Heat-bath dynamics of the 3-state Potts chain

Each site of an infinite chain has one of the colours a, b, c. A configuration's weight has a factor 4 for each pair of equal neighbours and 1/2 for each a. At rate 1 each site is redrawn given all the others. Bound the generator's gap Δ in equilibrium.

All bounds are rounded outwards (lower ones down, upper ones up). The percentage width comes from the printed bounds, as does the percentage after “at least”, which is rounded down.

Minus the generator is H = Σhᵢ, with projectors hᵢ = 1 − (conditional average over site i). In each context, with a dot for that site, the odds of a:b:c are
8:1:1 in a·a
2:4:1 in a·b b·a
2:1:4 in a·c c·a
1:32:2 in b·b
1:8:8 in b·c c·b
1:2:32 in c·c

Path coupling gives Δ ≥ κ if a one-site difference between two copies always heals faster, by κ, than it spreads. The difference heals at rate 1, and spreads at the total variation by which it shifts a neighbour's law. When the site beyond is a, b, c, that is:
difference | either side | worst total
a/b | 18/35, 12/35, 39/119 | 36/35
a/c | 18/35, 39/119, 12/35 | 36/35
b/c | 3/7, 264/595, 264/595 | 528/595
So κ = 1 − 36/35 = −1/35, which fails.

H² is H plus anticommutators, and only nearby ones can be negative. They obey {hᵢ,hⱼ} ≥ −c(hᵢ + hⱼ), with c the largest canonical correlation below 1 between the two sites, given the rest. The leading cases, one for each nonzero value:
context | joint weights | c²
a··a | [[16,2,2], [2,4,1], [2,1,4]] | (49x − 9)(1225x − 324) = 0, x = 324/1225
a··b | [[8,16,4], [1,32,2], [1,8,8]] | (20825x − 2592)(49x − 9) = 0, x = 9/49
So c ≤ 18/35: H² ≥ (1 − 2c)H has coefficient −1/35 and fails.

The transfer matrix on a, b, c is [[4,2,2], [1,8,2], [1,2,8]]/2. From (x − 3)(x² − 7x + 9) = 0 its top eigenvalue is (7 + √13)/2, with left vector (1, 3.303, 3.303) and right (1, 1.651, 1.651). Unrounded, these give P(aa) = 0.0317, P(ab) = 0.0262, P(ac) = 0.0262, P(ba) = 0.0262, P(bb) = 0.345, P(bc) = 0.0864, P(ca) = 0.0262, P(cb) = 0.0864, P(cc) = 0.345, which add up to 1 before rounding.

Upper bounds. A test function Σₓe^(ikx)uₓ gives Δ ≤ f/S, its Dirichlet form over its variance, per site. Below, [w] is 1 where the string w occurs and 0 elsewhere. For u = [b] − [c] at k = 0, f sums probability × rate × |change|² over one direction of each move that contributes: a(b→a)a 0.001493 × 4/5 × 1; a(b→a)b 0.01973 × 2/7 × 1; a(b→a)c 0.004932 × 2/7 × 1; a(c→a)a 0.001493 × 4/5 × 1; a(c→a)b 0.004932 × 2/7 × 1; a(c→a)c 0.01973 × 2/7 × 1; a(c→b)a 0.001493 × 1/10 × 4; a(c→b)b 0.004932 × 4/7 × 4; a(c→b)c 0.01973 × 1/7 × 4; b(b→a)a 0.01973 × 2/7 × 1; b(b→a)b 0.2606 × 1/35 × 1; b(b→a)c 0.06515 × 1/17 × 1; b(c→a)a 0.004932 × 2/7 × 1; b(c→a)b 0.01629 × 1/35 × 1; b(c→a)c 0.06515 × 1/17 × 1; b(c→b)a 0.004932 × 4/7 × 4; b(c→b)b 0.01629 × 32/35 × 4; b(c→b)c 0.06515 × 8/17 × 4; c(b→a)a 0.004932 × 2/7 × 1; c(b→a)b 0.06515 × 1/17 × 1; c(b→a)c 0.01629 × 1/35 × 1; c(c→a)a 0.01973 × 2/7 × 1; c(c→a)b 0.06515 × 1/17 × 1; c(c→a)c 0.2606 × 1/35 × 1; c(c→b)a 0.01973 × 1/7 × 4; c(c→b)b 0.06515 × 8/17 × 4; c(c→b)c 0.2606 × 2/35 × 4. S is the Fourier sum of the covariances at all distances, and both come from unrounded values. The best few distinct bounds from each length of string, with k the best multiple of π/2 or π/3 for each u:
u | mean | covariance at distance 0, 1, … | k | S | f | Δ ≤
[a] | 0.0840 | 0.0769, 0.0246, 0.00788 | 0 | 0.1493 | 0.06172 | 0.414
[b] | 0.458 | 0.248, 0.136, 0.0753 | 0 | 0.863 | 0.133 | 0.155
[a] − [b] | −0.374 | 0.402, 0.185, 0.0910 | 0 | 1.16 | 0.257 | 0.222
[b] − [c] | 0 | 0.916, 0.518, 0.293 | 0 | 3.303 | 0.4718 | 0.143
[aa] | 0.0317 | 0.0307, 0.0109, 0.00350 | 0 | 0.06286 | 0.03774 | 0.601
[bb] | 0.345 | 0.226, 0.141, 0.0772 | 0 | 0.8584 | 0.1752 | 0.205
[aaa] | 0.0119 | 0.0118, 0.00436, 0.00156 | 0 | 0.0251 | 0.0191 | 0.761
[bbb] | 0.261 | 0.193, 0.129, 0.0804 | 0 | 0.8098 | 0.2137 | 0.264
Optimizing u on 2, 3, 4, 5 sites (6, 18, 54, 162 parameters, 0.08 s) gives Δ ≤ 0.142858, 0.142858, 0.142858, 0.142858 at k = 0.

Lower bounds. Let εₘ be the least nonzero level of m consecutive terms with the worst fixed boundary. Terms more than 1 apart commute, so their products are ≥ 0, and ‖h‖ ≤ 1. Squaring the block and adding its translates, as Knabe did, then gives Δ ≥ (mεₘ − 1)/(m − 1). Gosset and Mozgunov's weights j(m + 1 − j) on the terms give (25/21)(ε₄ − 1/5) at m = 4. A semidefinite program also finds a γ for which H² − γH splits into positive m-term pieces and positive distant products, so Δ ≥ γ.
m | largest matrix | εₘ ≥ | that boundary | Knabe | Gosset–Mozgunov | unknowns in the program | γ | seconds
2 | 9 | 17/35 | a…a | none | none | 27 | 0.142857 | 0.03
3 | 27 | 0.3686 | a…a | 0.0529 | 0.0952 | – | not run | <0.01
4 | 81 | 0.3065 | a…a | 0.0753 | 0.126 | – | not run | 0.02
5 | 243 | 0.2576 | a…a | 0.072 | 0.1255 | – | not run | 0.2

So 0.142857 ≤ Δ ≤ 0.142858, a width of under 0.001% of the upper bound. The level ε₅ exceeds Δ by at least 80%.